Raising a lower bound with T1 and T2 operators, a few at a time: 4 electrons in 4 orbitals of [HC≡C···H···SiH₃]⁺ with H1 1.45 Å from C2 and 1.58 Å from Si

The reacting complex [HC≡C···H···SiH₃]⁺, with H1 1.45 Å from C2 and 1.58 Å from Si, in a straight line. Bond lengths in Å: C2–C3 1.19. We keep 4 electrons in 4 localized RHF/def2-SVP orbitals, and freeze the other 26. Filled in the mean field: 1 = σ(C2–H1–Si), 2 = π(C2–C3). Empty: 3 = π*(C2–C3), 4 = σ*(H1–C2).

Let a_p and b_p remove an up and a down electron from orbital p, and E_pq = a_p†a_q + b_p†b_q. Then H = Σ h_pq E_pq + ½ Σ (pq|rs) (E_pq E_rs − δ_qr E_ps) is defined by these rounded integrals, with h_pq = h_qp and (pq|rs) = (qp|rs) = (rs|pq). Any others are set to zero. That can drop small repulsion integrals, apart from their mean field, which we add to h. With that and the rounding, this H is only a model of the active space. Energies are in millihartree.
h11 = −2117, h22 = −1746, h33 = −1370, h44 = −1686, h14 = 105, h23 = −181
(11|11) = 575, (11|22) = 310, (11|33) = 311, (11|44) = 574, (22|22) = 493, (22|33) = 490, (22|44) = 395, (33|33) = 520, (33|44) = 397, (44|44) = 658
(12|12) = 12, (13|13) = 16, (14|14) = 160, (23|23) = 138, (24|24) = 19, (34|34) = 27
(11|14) = 55, (11|23) = 90, (22|14) = −87, (22|23) = 14, (33|14) = −90, (33|23) = −15, (44|14) = −25, (44|23) = 123
(12|13) = 13, (12|24) = −14, (12|34) = −16, (13|24) = −15, (13|34) = −20, (14|23) = −37, (24|34) = 21

E₀ is the lowest energy of this finite-basis H for 4 electrons with total spin 0. ⟨H⟩ is linear in the moments γ_pq = ⟨E_pq⟩ and Γ(pq|rs) = ⟨E_pq E_rs⟩ − δ_qr γ_ps, the spin-free one- and two-electron reduced density matrices (RDMs). As H is real, we can take the state to be real, with γ_pq = γ_qp and Γ(pq|rs) = Γ(rs|pq) = Γ(qp|sr). Minimizing ⟨H⟩ over all values of the moments that meet a chosen set of necessary conditions is a semidefinite program, and gives a lower bound (the variational 2-RDM method, or bootstrap).

Our operators are the excitations E_pq, the triplet excitations M_pq = √6 b_p†a_q, the singlet pairs S_pq = b_q a_p + b_p a_q, the triplet pairs T_pq = √6 a_q a_p, the hole pairs S† and T†, and c_p = √2 a_p and c†. The square roots only clear fractions. Averaging a state over all directions of its spin leaves γ and Γ unchanged, so we always do so, for trial states too. Then γ and Γ determine the averages of our operators' products, through ⟨a_p†a_q⟩ = γ_pq/2, ⟨a_p†b_r†b_s a_q⟩ = [2Γ(pq|rs) + Γ(ps|rq)]/6 and ⟨a_p†a_r†a_s a_q⟩ = [Γ(pq|rs) − Γ(ps|rq)]/6, and the same with a and b exchanged.

The N-representability conditions that we impose are:
- Sum rules, two for the number of electrons and one for the total spin: Σ γ_pp = 4, Σ_r Γ(pq|rr) = 3γ_pq and Σ_r Γ(pr|rq) = 0.
- The square O†O has ⟨O†O⟩ ≥ 0 for every real combination O of the operators in a chosen basis, so that their moment matrix ⟨A†B⟩ is positive semidefinite. It has a block for each type of operator, and the constant 1 counts as type E. Complete blocks give the P (S, T), Q (S†, T†) and G (E, M) conditions.

For a cubic operator O, the three-body terms cancel in the anticommutator {O†, O} = O†O + OO†, which we take as its square. So ⟨{O†, O}⟩ ≥ 0 is one more condition on the same moments (Erdahl). Cubic operators in the basis get blocks of their own, with entries ⟨{A†, B}⟩. The blocks Ec and Ma hold the products E_pq c_r (spin 1/2) and M_pq a_r (spin 3/2), and if complete they give the T2 condition. Sc and Ta hold S_pq c_r (spin 1/2) and T_pq a_r (spin 3/2), and give T1. Not all are independent, as S_pq c_r + S_qr c_p + S_rp c_q = 0. As in the T2′ condition, block Ec can also take linear operators L′ and L″, through ⟨(O + L′)†(O + L′) + (O + L″)(O + L″)†⟩ ≥ 0. We still write this as ⟨{O†, O}⟩, counting L′ and L″ among O's terms and marking them, as in c1′ and c1″.

This H is small enough to diagonalize, so we do that first. To make a trial state, we take the main kets of the exact lowest state, and optimize and round their amplitudes. This trial state, which we don't normalize, gives an upper bound. In its kets, pq creates the singlet pair a_p†b_q† + a_q†b_p†, and pp creates a_p†b_p†.
ψ = 500|11 22⟩ − 86|11 33⟩ − 63|22 44⟩ − 13|12 34⟩ + 11|33 44⟩ − 7|14 22⟩ − 6|11 23⟩ − 6|11 44⟩ − 3|22 33⟩ + 3|23 44⟩ + 2|14 23⟩
Its energy is U ≈ −5489.242, and its correlation energy, counted from its first ket, is 47. The orbitals hold 1.97, 1.94, 0.06 and 0.03 electrons. By the gap we mean U minus the lower bound, and by a gain or loss a rise or fall of the lower bound. We also use E₀ to judge our progress and decide when to stop.

We start with every linear and quadratic operator in the basis. The bound is then −5491.096.

At each step we look for single operators or small groups that would rule out the current minimizer, and shortlist them, mainly by cheap estimates that use ψ. We try each candidate by solving again, and keep the one that raises the bound most per operator. Those that we show or work through are picked afterwards: the winner, and a sample that favours large gains and violations. Choices are made before rounding, and ties or very near ties are broken arbitrarily. Gains, losses and computed bounds follow from the rounded gaps, so a very small gain or loss shows as zero. Moments, matrix entries, weights and other diagnostics are each rounded from unrounded values, so they can disagree in the last digits, or show as zero when small. Numbers are computed in floating point unless they are called proved. Proved bounds are rounded outwards, and the windows between them come from the printed numbers, as do percentages. By the minimizer we mean the optimal moments, taken near their analytic centre if they aren't unique.

The dual solution is a certificate: it writes ⟨H⟩ as the bound plus nonnegative terms, such as weighted squares. A term's slack is its value in ψ, so the slacks add up to the gap and show where the bound, or ψ, falls short. In a tight certificate, an operator's square can therefore have a large weight only if the operator nearly annihilates ψ. A certificate's split into squares isn't unique, so squares that we quote in different places can come from different splits. If a square averages to −v at the minimizer, forcing it up to zero should raise the bound by about kv²/2, where k is its stiffness. A new operator often gains more than that, since it allows other squares too. One extra solve gives the stiffness of every square: 1/k = gᵀ(∇²Φ)⁻¹g, where g is the gradient of that average with respect to the independent moments, and Φ = −μ Σ log det is the interior-point solver's barrier, summed over the blocks and scalar inequalities, at the central path's point with μ = gap/200.

Step 1. The gap is 1.854. We try 22 candidates, and show 7.
Slack in each block or other part of the certificate, leaving out any that rounds to zero: E 1.12, M 0.11, S 0.11, S† 0.09, T 0.21, T† 0.21.
Terms with most slack, taking at most one from each block: the square of E12 + 0.96 E34 − 0.76 E43 − 0.7 E21 + … with weight 22 has 0.80; the square of T23 − 0.15 T14 with weight 63 has 0.21; the square of T14† − 0.15 T23† with weight 63 has 0.21.
add | lowest eigenvector of the enlarged matrix | eigenvalue −v | eigenvector's square in ψ | k | kv²/2 | gain
E12c4, E21c4, E34c4 | 0.9 E21c4 − 0.3 E34c4 − 0.1 E12c4 | −0.0076 | 0.0016 | 21000 | 0.61 | 0.754
E21c1, E34c1, E43c1 | 0.9 E34c1 − 0.3 E21c1 − 0.1 E43c1 | −0.0083 | 0.0017 | 17000 | 0.59 | 0.705
M11a4, M21a3 | M11a4 + 0.2 M21a3 | −0.0055 | 0.00024 | 18000 | 0.27 | 0.469
M31a4, M32a3, M41a3 | 0.7 M32a3 + 0.6 M31a4 + 0.2 M41a3 | −0.011 | 0.0007 | 17000 | 1.0 | 1.136
M32a4, M41a4, M42a3 | 0.7 M41a4 + 0.7 M42a3 + 0.2 M32a4 | −0.011 | 0.0007 | 16000 | 1.0 | 0.929
S11c4, S12c3, S22c4 | 0.7 S12c3 + 0.6 S11c4 − 0.2 S22c4 | −0.011 | 0.0017 | 8800 | 0.53 | 0.729
S33c2, S34c1, S44c2 | 0.7 S34c1 + 0.7 S33c2 − 0.2 S44c2 | −0.013 | 0.0014 | 7300 | 0.62 | 0.892
We keep M31a4, M32a3 and M41a3. The new certificate has M41a3 in the square of M32a3 + 0.41 M31a4 + 0.23 M41a3, with weight 112, and its cross terms with M41a3 supply −52 of the coefficient −74 of Γ(14|32) in ⟨H⟩.

Step 2. The gap is 0.718. We try 22 candidates, and show 8.
Slack by part: E 0.33, M 0.03, S 0.05, S† 0.07, T 0.09, T† 0.09, Ma 0.06.
Terms with most slack: the square of E23 − 0.42 E33 − 0.38 E22 + 0.77 + … with weight 213 has 0.17; the square of T23 − 0.4 T14 with weight 33 has 0.09.
The minimizer has Γ(33|44) = 0.009 (0.005 in ψ) and Γ(24|42) = −0.0309 (−0.0328 in ψ; coefficient 19 in ⟨H⟩, counting every term with this moment). For A = M32a3 and B = M42a4,
⟨{A†, A}⟩ = 3γ33 − Γ(22|33) − 2Γ(23|32) − 3Γ(33|33) = 0.0102
⟨{A†, B}⟩ = −Γ(33|44) − 2Γ(34|43) = −0.01292, ⟨{B†, B}⟩ = 3γ44 − Γ(22|44) − 2Γ(24|42) − 3Γ(44|44) = 0.0151
So O = A + 0.8B has ⟨{O†, O}⟩ = −0.00081, against 0.00076 in ψ.
Adding M42a4 would give the enlarged matrix the lowest eigenvalue −0.00064, whose eigenvector's square has stiffness 46000, which suggests a gain of 0.009. It gains 0.013.
Other candidates:
add | eigenvector | −v | in ψ | k | kv²/2 | gain
M12a4, M21a4 | M21a4 − 0.1 M31a4 + 0.07 M12a4 + 0.03 M32a3 | −0.0026 | 0.00025 | 13000 | 0.044 | 0.113
M13a4 | 0.9 M32a3 − 0.5 M31a4 + 0.1 M41a3 − 0.011 M13a4 | −0.00043 | 0.00013 | 240000 | 0.022 | 0.040
M21a4 | M21a4 + 0.2 M32a3 − 0.2 M31a4 + 0.03 M41a3 | −0.0015 | 0.00094 | 25000 | 0.028 | 0.080
M33a4 | M33a4 | −0.0015 | 0.0012 | 11000 | 0.012 | 0.011
M42a3 | M42a3 | −0.0038 | 0.0010 | 10000 | 0.072 | 0.036
S14c2, S22c3 | 0.9 S22c3 + 0.3 S14c2 | −0.0030 | 0.00043 | 8700 | 0.039 | 0.030
S44c1 | S44c1 | −0.0051 | 0.0014 | 5900 | 0.077 | 0.036
We keep M21a4, which takes two electrons from σ(C2–H1–Si) and σ*(H1–C2) and puts one into π(C2–C3). Since M21a4 takes an electron from the nearly empty σ*(H1–C2), and its adjoint puts an electron into the nearly full σ(C2–H1–Si), both nearly annihilate ψ, and its square averages to only 0.0010 there. The new certificate has M21a4 in the square of M31a4 − 0.71 M21a4 − 0.61 M32a3 − 0.05 M41a3, with weight 70, and its cross terms with M21a4 supply −300 of the coefficient −362 of γ23 in ⟨H⟩.

Step 3. The gap is 0.638. We try 22 candidates, and show 9.
For A = M21a4 and B = M11a3,
⟨{A†, A}⟩ = 3γ22 − 2Γ(11|22) + Γ(11|44) − Γ(12|21) − Γ(14|41) − 2Γ(22|44) − Γ(24|42) = 0.0004
⟨{A†, B}⟩ = −2Γ(12|43) − Γ(13|42) = −0.0041, ⟨{B†, B}⟩ = 3γ11 − 3Γ(11|11) − Γ(11|33) − 2Γ(13|31) = 0.012
So O = A + 0.3B has ⟨{O†, O}⟩ = −0.0010, against 0.00020 in ψ.
Adding M11a3 would give eigenvalue −0.0010 and stiffness 33000, so we expect 0.017. It gains 0.021.
Other candidates:
add | eigenvector | −v | in ψ | k | kv²/2 | gain
M12a4 | 0.9 M21a4 − 0.4 M31a4 − 0.07 M32a3 + 0.06 M12a4 + … | −0.00068 | 0.00022 | 52000 | 0.012 | 0.033
M21a3, M22a4, M32a4 | M22a4 − 0.2 M21a3 − 0.09 M32a4 | −0.0046 | 0.00067 | 9500 | 0.10 | 0.150
M21a3, M22a4, M32a4, M33a4 | 0.8 M22a4 − 0.6 M33a4 − 0.2 M21a3 − 0.1 M32a4 | −0.0065 | 0.00073 | 11000 | 0.23 | 0.254
M22a3 | 0.9 M21a4 − 0.3 M31a4 − 0.3 M22a3 − 0.2 M32a3 + … | −0.00075 | 0.00012 | 100000 | 0.028 | 0.046
M33a4 | M33a4 | −0.0013 | 0.0012 | 15000 | 0.013 | 0.014
M42a3 | M42a3 | −0.0027 | 0.0010 | 12000 | 0.044 | 0.035
S12c3, S22c4, S23c1, S33c1 | 0.7 S23c1 − 0.7 S12c3 + 0.2 S22c4 − 0.1 S33c1 | −0.0068 | 0.0010 | 4500 | 0.10 | 0.254
S44c1 | S44c1 | −0.0036 | 0.0014 | 7000 | 0.045 | 0.035
We keep M21a3, M22a4, M32a4 and M33a4. The new certificate has M21a3 in the square of M22a4 − 0.94 M33a4 − 0.23 M21a3 − 0.15 M32a4, with weight 41.

Step 4. The gap is 0.384. We try 23 candidates, and show 10.
The minimizer has Γ(24|24) = −0.038 (−0.023 in ψ; coefficient 19 in ⟨H⟩). For A = M21a4 and B = M41a2,
⟨{A†, A}⟩ = 3γ22 − 2Γ(11|22) + Γ(11|44) − Γ(12|21) − Γ(14|41) − 2Γ(22|44) − Γ(24|42) = 0
⟨{A†, B}⟩ = −3Γ(24|24) = 0.115, ⟨{B†, B}⟩ = 3γ44 + Γ(11|22) − 2Γ(11|44) − Γ(12|21) − Γ(14|41) − 2Γ(22|44) − Γ(24|42) = 5.71
So O = A − 0.02B has ⟨{O†, O}⟩ = −0.0023, against 0.00054 in ψ.
Adding M41a2 would give eigenvalue −0.0023 and stiffness 12000, so we expect 0.032. It gains 0.054.
Other candidates:
add | eigenvector | −v | in ψ | k | kv²/2 | gain
M13a4 | 0.7 M31a4 − 0.7 M32a3 − 0.03 M21a4 + 0.013 M13a4 + … | −0.00061 | 0.00023 | 110000 | 0.020 | 0.062
M11a3 | 0.9 M21a4 + 0.4 M11a3 + 0.1 M32a3 − 0.03 M31a4 + … | −0.0025 | 0.00032 | 26000 | 0.081 | 0.062
M12a3, M23a4 | 0.6 M22a4 − 0.6 M33a4 + 0.5 M12a3 − 0.2 M32a4 + … | −0.0033 | 0.0025 | 10000 | 0.054 | 0.082
M12a4 | M21a4 + 0.07 M12a4 − 0.07 M31a4 − 0.04 M32a3 + … | −0.0014 | 0.00031 | 17000 | 0.017 | 0.043
M22a3 | 0.9 M21a4 − 0.3 M22a3 − 0.05 M32a3 + … | −0.0014 | 0.00010 | 28000 | 0.027 | 0.061
M41a4 | 0.6 M41a4 + 0.6 M33a4 − 0.5 M22a4 + 0.2 M32a4 + … | −0.0022 | 0.00020 | 3400 | 0.008 | 0.014
M42a3 | 0.8 M42a3 + 0.4 M33a4 − 0.4 M22a4 + 0.1 M32a4 + … | −0.0030 | 0.00040 | 9200 | 0.041 | 0.026
S12c4, S22c3 | 0.9 S22c3 − 0.4 S12c4 | −0.0026 | 0.00023 | 16000 | 0.054 | 0.028
S14c2, S22c3 | 0.9 S22c3 + 0.5 S14c2 | −0.0028 | 0.00049 | 16000 | 0.063 | 0.030
We keep M13a4, which takes two electrons from π*(C2–C3) and σ*(H1–C2) and puts one into σ(C2–H1–Si). The new certificate has M13a4 in the square of M32a3 − 0.34 M31a4 + 0.25 M21a4 − 0.01 M13a4 + …, with weight 147, and its cross terms with M13a4 supply −5.6 of the coefficient −30 of Γ(13|24) in ⟨H⟩.

Step 5. The gap is 0.322. We try 22 candidates, and show 9.
Slack by part: E 0.161, M 0.053, S 0.019, S† 0.012, Ma 0.077.
Terms with most slack: the square of E14 − 0.31 E33 − 0.3 E22 + 0.63 + … with weight 345 has 0.12; the square of M31a4 − 0.41 M21a4 + 0.09 M41a3 + … with weight 118 has 0.042.
The minimizer has γ23 = −0.011 (−0.021 in ψ; coefficient −362 in ⟨H⟩) and Γ(12|31) = 0.008 (0.020 in ψ; coefficient 26 in ⟨H⟩). For A = M31a4, B = M21a4 and C = M42a4,
⟨{A†, A}⟩ = 3γ33 − 2Γ(11|33) + Γ(11|44) − Γ(13|31) − Γ(14|41) − 2Γ(33|44) − Γ(34|43) = 0.0018
⟨{A†, B}⟩ = 3γ23 − 2Γ(11|23) − Γ(12|31) − 2Γ(23|44) − Γ(24|43) = 0.0001, ⟨{B†, B}⟩ = 3γ22 − 2Γ(11|22) + Γ(11|44) − Γ(12|21) − Γ(14|41) − 2Γ(22|44) − Γ(24|42) = 0.0003
⟨{A†, C}⟩ = −2Γ(12|43) − Γ(13|42) = −0.0056, ⟨{B†, C}⟩ = −3Γ(12|42) = 0.0015, ⟨{C†, C}⟩ = 3γ44 − Γ(22|44) − 2Γ(24|42) − 3Γ(44|44) = 0.0113
So O = A − 0.6B + 0.5C has ⟨{O†, O}⟩ = −0.0019, against 0.00059 in ψ.
Adding M42a4 would give eigenvalue −0.0019 and stiffness 18000, so we expect 0.032. It gains 0.024.
Other candidates:
add | eigenvector | −v | in ψ | k | kv²/2 | gain
M11a3 | 0.9 M21a4 + 0.4 M11a3 + 0.05 M32a3 + … | −0.0022 | 0.00027 | 21000 | 0.051 | 0.043
M22a3 | 0.9 M21a4 − 0.3 M22a3 − 0.1 M31a4 − 0.08 M32a3 + … | −0.00094 | 0.00010 | 30000 | 0.013 | 0.039
M23a4 | 0.7 M33a4 − 0.6 M22a4 + 0.2 M32a4 − 0.03 M23a4 + … | −0.0020 | 0.0032 | 12000 | 0.024 | 0.031
M41a2 | M21a4 − 0.09 M31a4 − 0.016 M41a2 + … | −0.0013 | 0.00028 | 14000 | 0.012 | 0.032
M42a3 | 0.8 M42a3 + 0.4 M33a4 − 0.4 M22a4 + 0.1 M32a4 + … | −0.0025 | 0.00035 | 7200 | 0.023 | 0.015
S11c2, S14c2, S22c3 | 0.8 S22c3 + 0.6 S14c2 + 0.008 S11c2 | −0.0031 | 0.00015 | 14000 | 0.067 | 0.028
S14c2, S22c3 | 0.9 S22c3 + 0.5 S14c2 | −0.0027 | 0.00050 | 13000 | 0.047 | 0.021
S14c2, S22c3, S34c1 | 0.8 S22c3 + 0.5 S14c2 − 0.2 S34c1 | −0.0031 | 0.00033 | 12000 | 0.058 | 0.024
We keep M11a3, which takes two electrons from σ(C2–H1–Si) and π*(C2–C3) and puts one into σ(C2–H1–Si).

Step 6. The gap is 0.279. We try 23 candidates, and show 8.
The minimizer has Γ(13|34) = −0.0001 (−0.0011 in ψ; coefficient −40 in ⟨H⟩) and Γ(23|44) = −0.008 (−0.003 in ψ; coefficient 246 in ⟨H⟩). For A = M33a4, B = M41a4, C = M32a4 and D = M23a4,
⟨{A†, A}⟩ = 3γ33 − 3Γ(33|33) − Γ(33|44) − 2Γ(34|43) = 0.0017
⟨{A†, B}⟩ = −2Γ(13|34) − Γ(14|33) = 0.0010, ⟨{B†, B}⟩ = 3γ44 − Γ(11|44) − 2Γ(14|41) − 3Γ(44|44) = 0.0076
⟨{A†, C}⟩ = −3Γ(23|33) + Γ(23|44) − Γ(24|43) = −0.0194, ⟨{B†, C}⟩ = −2Γ(12|34) − Γ(14|32) = −0.0438, ⟨{C†, C}⟩ = 3γ33 − 2Γ(22|33) + Γ(22|44) − Γ(23|32) − Γ(24|42) − 2Γ(33|44) − Γ(34|43) = 0.262
⟨{A†, D}⟩ = 3γ23 − 3Γ(23|33) − 2Γ(23|44) − Γ(24|43) = −0.032, ⟨{B†, D}⟩ = −2Γ(13|24) − Γ(14|23) = −0.151, ⟨{C†, D}⟩ = −3Γ(23|23) = 1.00, ⟨{D†, D}⟩ = 3γ22 − 2Γ(22|33) − 2Γ(22|44) − Γ(23|32) − Γ(24|42) + Γ(33|44) − Γ(34|43) = 5.71
So O = A + 0.9B + 0.3C − 0.03D has ⟨{O†, O}⟩ = −0.0048, against 0.0015 in ψ.
Adding M23a4 and M41a4 would give eigenvalue −0.0035 and stiffness 4800, so we expect 0.029. They gain 0.045, and separately they gain 0.028 and 0.021.
Other candidates:
add | eigenvector | −v | in ψ | k | kv²/2 | gain
M22a3 | 0.6 M22a3 + 0.5 M31a4 + 0.5 M11a3 + 0.4 M32a3 + … | −0.00062 | 0.000008 | 46000 | 0.009 | 0.019
M23a4 | 0.7 M33a4 − 0.6 M22a4 + 0.2 M32a4 − 0.03 M23a4 + … | −0.0014 | 0.0025 | 17000 | 0.017 | 0.028
M23a4, M31a3 | 0.7 M33a4 − 0.6 M31a3 + 0.3 M32a4 − 0.3 M22a4 + … | −0.0032 | 0.0013 | 7700 | 0.039 | 0.052
M23a4, M31a3, M41a4 | 0.6 M33a4 + 0.4 M41a4 − 0.4 M31a3 − 0.3 M22a4 + … | −0.0043 | 0.0012 | 3700 | 0.034 | 0.060
M31a2 | 0.9 M22a4 − 0.4 M33a4 − 0.2 M21a3 + 0.013 M31a2 + … | −0.00034 | 0.00023 | 800000 | 0.046 | 0.021
M41a4 | 0.7 M41a4 + 0.6 M33a4 − 0.4 M22a4 + 0.2 M32a4 + … | −0.0023 | 0.00014 | 6000 | 0.016 | 0.021
S23c1, S33c1, S34c2 | 0.8 S34c2 + 0.5 S23c1 − 0.2 S33c1 | −0.0013 | 0.00045 | 12000 | 0.010 | 0.015
We keep M23a4, which takes two electrons from π*(C2–C3) and σ*(H1–C2) and puts one into π(C2–C3). The new certificate has M23a4 in the square of M33a4 − 0.83 M22a4 + 0.19 M21a3 − 0.006 M23a4 + …, with weight 49.

Step 7. The gap is 0.251. We try 22 candidates, and show 9.
The minimizer has Γ(12|43) = 0.0027 (0.0019 in ψ; coefficient −32 in ⟨H⟩) and Γ(34|43) = 0.00228 (0.00195 in ψ; coefficient 27 in ⟨H⟩). For A = M43a4, B = M21a4 and C = M13a4,
⟨{A†, A}⟩ = 3γ44 − Γ(33|44) − 2Γ(34|43) − 3Γ(44|44) = 0.0012
⟨{A†, B}⟩ = −Γ(12|43) − 2Γ(13|42) = −0.0016, ⟨{B†, B}⟩ = 3γ22 − 2Γ(11|22) + Γ(11|44) − Γ(12|21) − Γ(14|41) − 2Γ(22|44) − Γ(24|42) = 0.0021
⟨{A†, C}⟩ = 3γ14 − Γ(13|34) − 2Γ(14|33) − 3Γ(14|44) = −0.088, ⟨{B†, C}⟩ = −3Γ(12|13) = 0.001, ⟨{C†, C}⟩ = 3γ11 − 2Γ(11|33) − 2Γ(11|44) − Γ(13|31) − Γ(14|41) + Γ(33|44) − Γ(34|43) = 5.71
So O = A + 0.5B + 0.02C has ⟨{O†, O}⟩ = −0.0011, against 0.00024 in ψ.
Adding M43a4 would give eigenvalue −0.0015 and stiffness 12000, so we expect 0.014. It gains 0.023.
Other candidates:
add | eigenvector | −v | in ψ | k | kv²/2 | gain
M12a4 | 0.7 M11a3 + 0.5 M31a4 + 0.4 M21a4 − 0.1 M12a4 + … | −0.0010 | 0.00005 | 40000 | 0.020 | 0.022
M31a2 | 0.9 M22a4 − 0.4 M33a4 − 0.2 M21a3 + 0.012 M31a2 + … | −0.00024 | 0.00035 | 1100000 | 0.032 | 0.015
M31a3 | 0.7 M31a3 − 0.7 M33a4 − 0.2 M32a4 + 0.04 M21a3 + … | −0.0015 | 0.00019 | 12000 | 0.014 | 0.024
M41a4 | 0.8 M41a4 + 0.6 M33a4 + 0.2 M32a4 − 0.2 M22a4 + … | −0.0017 | 0.00013 | 7600 | 0.011 | 0.017
M42a3 | 0.6 M42a3 + 0.6 M33a4 − 0.5 M22a4 + 0.1 M32a4 + … | −0.0011 | 0.00038 | 6000 | 0.004 | 0.006
M42a4 | 0.8 M31a4 + 0.6 M42a4 + 0.2 M11a3 − 0.1 M21a4 + … | −0.00093 | 0.00023 | 15000 | 0.006 | 0.006
S13c2, S24c3, S33c1 | 0.9 S24c3 + 0.4 S13c2 + 0.07 S33c1 | −0.00094 | 0.000063 | 13000 | 0.006 | 0.005
S23c1, S33c1, S34c2 | 0.9 S34c2 + 0.5 S23c1 − 0.2 S33c1 | −0.00087 | 0.00036 | 15000 | 0.006 | 0.008
We keep M31a3, which takes two electrons from σ(C2–H1–Si) and π*(C2–C3) and puts one into π*(C2–C3). The new certificate has M31a3 in the square of M31a3 − 0.25 M32a4 − 0.09 M33a4 + 0.08 M21a3 + …, with weight 84, and its cross terms with M31a3 supply −32 of the coefficient −40 of Γ(13|34) in ⟨H⟩.

Step 8. The gap is 0.227. We try 20 candidates, and show 9.
Slack by part: E 0.107, M 0.023, S 0.031, S† 0.033, Ma 0.033.
Terms with most slack: the square of E14 − 0.26 E33 − 0.25 E22 + 0.53 + … with weight 351 has 0.11; the square of S12† − 0.07 S13† − 0.06 S34† + … with weight 35 has 0.026.
(a) The minimizer has Γ(22|44) = 0.0656 (0.0644 in ψ) and Γ(34|43) = 0.0024 (0.0020 in ψ; coefficient 27 in ⟨H⟩). For A = M42a3, B = M33a4 and C = M32a4,
⟨{A†, A}⟩ = 3γ44 + Γ(22|33) − 2Γ(22|44) − Γ(23|32) − Γ(24|42) − 2Γ(33|44) − Γ(34|43) = 0.0016
⟨{A†, B}⟩ = 3Γ(24|34) = 0.00070, ⟨{B†, B}⟩ = 3γ33 − 3Γ(33|33) − Γ(33|44) − 2Γ(34|43) = 0.0016
⟨{A†, C}⟩ = −3Γ(34|34) = −0.0194, ⟨{B†, C}⟩ = −3Γ(23|33) + Γ(23|44) − Γ(24|43) = −0.0186, ⟨{C†, C}⟩ = 3γ33 − 2Γ(22|33) + Γ(22|44) − Γ(23|32) − Γ(24|42) − 2Γ(33|44) − Γ(34|43) = 0.264
So O = A + 0.9B + 0.14C has ⟨{O†, O}⟩ = −0.00079, against 0.00032 in ψ.
Adding M42a3 would give eigenvalue −0.00082 and stiffness 5500, so we expect 0.002. It gains 0.004.
(b) The minimizer has Γ(12|24) = 0.0272 (0.0248 in ψ; coefficient −28 in ⟨H⟩) and γ14 = −0.0260 (−0.0237 in ψ; coefficient 210 in ⟨H⟩). For A = S12c3, B = S24c3 and C = S22c4,
⟨{A†, A}⟩ = 4 − 2γ11 − 2γ22 − 2γ33 + 2Γ(11|22) + Γ(11|33) + 2Γ(12|21) + Γ(22|33) = 0.0126
⟨{A†, B}⟩ = −2γ14 + 2Γ(12|24) + 2Γ(14|22) + Γ(14|33) = 0.00390, ⟨{B†, B}⟩ = 4 − 2γ22 − 2γ33 − 2γ44 + Γ(22|33) + 2Γ(22|44) + 2Γ(24|42) + Γ(33|44) = 0.0019
⟨{A†, C}⟩ = 2Γ(12|34) = 0.0639, ⟨{B†, C}⟩ = 2γ23 − 2Γ(22|23) + 2Γ(24|43) = 0.0103, ⟨{C†, C}⟩ = 8 − 8γ22 − 4γ44 + 4Γ(22|22) + 4Γ(22|44) = 0.351
So O = A − 0.9B − 0.16C has ⟨{O†, O}⟩ = −0.0014, against 0.00077 in ψ.
Adding S12c3, S22c4 and S24c3 would give eigenvalue −0.00077 and stiffness 18000, so we expect 0.005. They gain 0.006, though none of them helps alone.
Gains from other candidates: M11a2, M12a4 and M43a4 → 0.073; M12a3 → 0.002; M21a2 → 0.008; M22a3 → 0.019; M41a2 → 0.007; M42a4 → 0.002; M43a4 → 0.019.
We keep M11a2, M12a4 and M43a4.

Step 9. The gap is 0.154. We try 18 candidates, and show 7.
Terms with most slack: the square of E14 − 0.69 E23 − 0.27 E22 + 0.56 + … with weight 103 has 0.053; the square of S34 + 0.07 S24 − 0.06 S12 + … with weight 48 has 0.035; the square of M14 − 0.55 M23 − 0.32 M33 − 0.29 M44 + … with weight 28 has 0.027.
(a) The minimizer has Γ(12|24) = 0.0269 (0.0248 in ψ; coefficient −28 in ⟨H⟩). For A = M21a2, B = M22a4 and C = M32a4,
⟨{A†, A}⟩ = 3γ22 − Γ(11|22) − 2Γ(12|21) − 3Γ(22|22) = 0.00152
⟨{A†, B}⟩ = 2Γ(12|24) + Γ(14|22) = 0.00336, ⟨{B†, B}⟩ = 3γ22 − 3Γ(22|22) − Γ(22|44) − 2Γ(24|42) = 0.0119
⟨{A†, C}⟩ = Γ(12|34) + 2Γ(14|32) = −0.0078, ⟨{B†, C}⟩ = 3γ23 − 3Γ(22|23) − 2Γ(23|44) − Γ(24|43) = 0.0204, ⟨{C†, C}⟩ = 3γ33 − 2Γ(22|33) + Γ(22|44) − Γ(23|32) − Γ(24|42) − 2Γ(33|44) − Γ(34|43) = 0.264
So O = A − 0.4B + 0.06C has ⟨{O†, O}⟩ = −0.00023, against 0.00023 in ψ.
Adding M21a2 would give eigenvalue −0.00029 and stiffness 96000, so we expect 0.004. It gains 0.006.
(b) The minimizer has Γ(12|24) = 0.0269 (0.0248 in ψ; coefficient −28 in ⟨H⟩). For A = M41a4, B = M22a4, C = M31a3 and D = M21a3,
⟨{A†, A}⟩ = 3γ44 − Γ(11|44) − 2Γ(14|41) − 3Γ(44|44) = 0.00748
⟨{A†, B}⟩ = −2Γ(12|24) − Γ(14|22) = −0.00336, ⟨{B†, B}⟩ = 3γ22 − 3Γ(22|22) − Γ(22|44) − 2Γ(24|42) = 0.01186
⟨{A†, C}⟩ = −Γ(33|44) − 2Γ(34|43) = −0.00890, ⟨{B†, C}⟩ = 0, ⟨{C†, C}⟩ = 3γ33 − Γ(11|33) − 2Γ(13|31) − 3Γ(33|33) = 0.0119
⟨{A†, D}⟩ = −Γ(23|44) − 2Γ(24|43) = 0.0025, ⟨{B†, D}⟩ = Γ(12|34) − Γ(14|32) = 0.0511, ⟨{C†, D}⟩ = 3γ23 − 2Γ(11|23) − Γ(12|31) − 3Γ(23|33) = −0.0204, ⟨{D†, D}⟩ = 3γ22 − 2Γ(11|22) + Γ(11|33) − Γ(12|21) − Γ(13|31) − 2Γ(22|33) − Γ(23|32) = 0.264
So O = A + 0.8B + 0.5C − 0.12D has ⟨{O†, O}⟩ = −0.00039, against 0.00046 in ψ.
Adding M41a4 would give eigenvalue −0.00024 and stiffness 120000, so we expect 0.003. It gains 0.006.
Gains from other candidates: M11a4, M21a2 and M41a4 → 0.006; M12a3, M31a2 and M42a3 → 0.010; M41a2 → 0.005; S11c4, S12c3 and S44c1 → 0.002; S11c4, S33c1 and S44c1 → 0.003.
We keep M21a2, which takes two electrons from σ(C2–H1–Si) and π(C2–C3) and puts one into π(C2–C3).

Step 10. The gap is 0.148. We try 11 candidates, and show 6.
Slack by part: E 0.049, M 0.022, S 0.037, S† 0.017, Ma 0.023.
(a) The minimizer has Γ(24|24) = −0.0258 (−0.0231 in ψ; coefficient 19 in ⟨H⟩) and Γ(12|12) = 0.0054 (0.0048 in ψ; coefficient 12 in ⟨H⟩). For A = S22c3, B = S11c3 and C = S44c3,
⟨{A†, A}⟩ = 8 − 8γ22 − 4γ33 + 4Γ(22|22) + 4Γ(22|33) = 0.00158
⟨{A†, B}⟩ = 4Γ(12|12) = 0.0216, ⟨{B†, B}⟩ = 8 − 8γ11 − 4γ33 + 4Γ(11|11) + 4Γ(11|33) = 0.351
⟨{A†, C}⟩ = 4Γ(24|24) = −0.1032, ⟨{B†, C}⟩ = 4Γ(14|14) = −0.99, ⟨{C†, C}⟩ = 8 − 4γ33 − 8γ44 + 4Γ(33|44) + 4Γ(44|44) = 7.62
So O = A − 0.04B + 0.01C has ⟨{O†, O}⟩ = −0.00010, against 0.000083 in ψ.
Adding S11c3, S22c3 and S44c3 would give eigenvalue −0.00012 and stiffness 240000, so we expect 0.002. They gain 0.003, though none of them helps alone.
(b) The minimizer has Γ(22|44) = 0.0655 (0.0644 in ψ). For A = M21a4, B = M12a4 and C = M41a2,
⟨{A†, A}⟩ = 3γ22 − 2Γ(11|22) + Γ(11|44) − Γ(12|21) − Γ(14|41) − 2Γ(22|44) − Γ(24|42) = 0.001186
⟨{A†, B}⟩ = −3Γ(12|12) = −0.0162, ⟨{B†, B}⟩ = 3γ11 − 2Γ(11|22) − 2Γ(11|44) − Γ(12|21) − Γ(14|41) + Γ(22|44) − Γ(24|42) = 0.264
⟨{A†, C}⟩ = −3Γ(24|24) = 0.0774, ⟨{B†, C}⟩ = 3Γ(14|14) = −0.74, ⟨{C†, C}⟩ = 3γ44 + Γ(11|22) − 2Γ(11|44) − Γ(12|21) − Γ(14|41) − 2Γ(22|44) − Γ(24|42) = 5.71
So O = A + 0.04B − 0.01C has ⟨{O†, O}⟩ = −0.000073, against 0.000062 in ψ.
Adding M41a2 would give eigenvalue −0.00016 and stiffness 120000, so we expect 0.002. It gains 0.007.
Gains from other candidates: M12a3 → 0.000; M31a2 → 0.001; M42a3 → 0.002; S11c4, S22c4 and S33c4 → 0.000.
We keep M41a2, which takes two electrons from σ(C2–H1–Si) and π(C2–C3) and puts one into σ*(H1–C2).

With 17 operators added, the bound is −5489.383 and the gap is 0.141. We stop here, after trying one more step and undoing it, because its best candidate, E11c4, E13c3, E14c4, E23c1, E23c4, E24c3, E31c2, E33c1, E34c2, E41c1, E43c2, E44c1 and c1′, found by adding many operators at once and pruning them, would gain 0.018, which is only 0.0014 per operator.

To judge what completing one block would gain, we can add up kv²/2 over the negative eigenvectors that it would have at the last minimizer:
block | lowest eigenvalue | Σ kv²/2 | gain
Ec | −0.0028 | 0.13 | 0.099
Ma | −0.00012 | 0.001 | 0.002
Sc | −0.00013 | 0.001 | 0.002
Ta | 0 | 0 | 0.000
Completing every cubic block would leave a gap of 0.042.

To see which of the first 9 choices still matter, we take each out of the final basis in turn:
operators | gain when added | loss if removed now
M31a4, M32a3, M41a3 | 1.136 | 0.078
M21a4 | 0.080 | 0.032
M21a3, M22a4, M32a4, M33a4 | 0.254 | 0.103
M13a4 | 0.062 | 0.004
M11a3 | 0.043 | 0.005
M23a4 | 0.028 | 0.015
M31a3 | 0.024 | 0.031
M11a2, M12a4, M43a4 | 0.073 | 0.061
M21a2 | 0.006 | 0.008

Call an orbital full if it holds over 1.5 electrons in ψ, empty if under 0.5, and otherwise half-full. This is what the bound loses when a whole class of operators is taken out of the basis, leaving aside the constant and any linear operators:
block | takes electrons from | puts them into | operators | loss
Ma | full, full | full | 2 | 0.013
Ma | empty, full | full | 5 | 0.279
Ma | empty, empty | full | 2 | 0.019
Ma | empty, full | empty | 5 | 0.269
Ma | empty, empty | empty | 2 | 0.055
Ma | full, full | empty | 1 | 0.007

A cheaper search takes the candidate with the highest score per operator at each step, without trying the others. Let −v be the lowest eigenvalue that the candidate's block would have at the minimizer, and s the average in ψ of that eigenvector's square. To offset the factors √6, we divide the violations in blocks Ma and Ta by 1.5 before comparing them. From the same start, each score picks up to 15 operators, and stops sooner if it finds no candidate that fits. These are its picks, and the gap after each:
By the violation v: S33c1, S34c2 and S44c1 → 0.864; S23c1 → 0.667; S24c3 → 0.597; S13c2 → 0.459; S22c4 → 0.361; S22c1 → 0.282; S11c4 → 0.272; S13c4, S14c3, S22c3 and S44c3 → 0.237; S33c2 → 0.181; S11c3 → 0.170.
By the relative violation v/(v + s): M32a3 and M41a3 → 1.407; M43a4 → 1.366; M31a4 → 0.711; M42a3 → 0.667; M32a4 → 0.639; M33a4 → 0.581; M41a4 → 0.541; M13a4 → 0.503; M12a3 → 0.493; M21a4 → 0.440; M21a2 → 0.280; M11a4 → 0.242; M22a3 → 0.210; M12a4 → 0.174.
By their product v²/(v + s): S33c1, S34c2 and S44c1 → 0.864; S24c3 → 0.725; S13c2 and S23c1 → 0.459; S22c4 → 0.361; S22c3, S33c2 and S44c3 → 0.296; S13c4 → 0.264; S14c3 → 0.227; S11c3 and S12c4 → 0.200; S11c2 → 0.167.
By the estimate kv²/2, capped at gap × v/(v + s): M31a4, M32a3, M41a3 and M42a4 → 0.705; M41a2 → 0.641; M21a4 → 0.539; M21a3, M22a4 and M32a4 → 0.301; M31a2 → 0.267; M13a4 → 0.244; M21a2 → 0.217; M12a4 → 0.196; M11a4 and M41a4 → 0.167.
The search above left 0.154 after 15 operators.

The sum-of-squares certificate for the conditions that we chose, rounded to rational numbers and verified in exact arithmetic, proves E₀ ≥ −5489.383. These are some of its main squares:
weight | operator | slack
147 | S33 + 0.17 S22 + 0.08 S23 − 0.03 S44 + … | 0.005
144 | S11† + 0.17 S14† + 0.16 S22† + 0.13 S44† + … | 0.006
86 | E14 − 0.78 E23 − 0.17 E32 + 0.18 + … | 0.047
175 | M33a4 − 0.39 M21a2 + 0.27 M22a4 − 0.24 M31a3 + … | 0.010
127 | M32a3 − 0.95 M11a2 − 0.53 M31a4 + 0.14 M43a4 + … | 0.006
79 | M11a3 − 0.76 M21a4 + 0.23 M31a4 − 0.2 M12a4 + … | 0.003
To see why S11† and S44† go together, note that S11†|22 44⟩ = S44†|11 22⟩. These kets have amplitudes −63 and 500 in ψ, so they cancel in S11† + 0.13 S44†. Its square averages to 0.00035 in ψ, against 0.063 for S11† alone.
Note that E23|11 33⟩ = E32|11 22⟩. These kets have amplitudes −86 and 500 in ψ, so they cancel in E23 + 0.17 E32. Its square averages to 0.0030 in ψ, against 0.060 for E23 alone.
Since M31a4 takes an electron from the nearly empty σ*(H1–C2), and its adjoint puts an electron into the nearly full σ(C2–H1–Si), both nearly annihilate ψ, and its square averages to only 0.0010 there.

With the trial state, we have proved −5489.383 ≤ E₀ ≤ −5489.241, a window of 0.142, or 0.30% of ψ's correlation energy. Our earlier diagonalization gave E₀ ≈ −5489.267, so the lower bound is off by 0.116 and the upper by 0.026.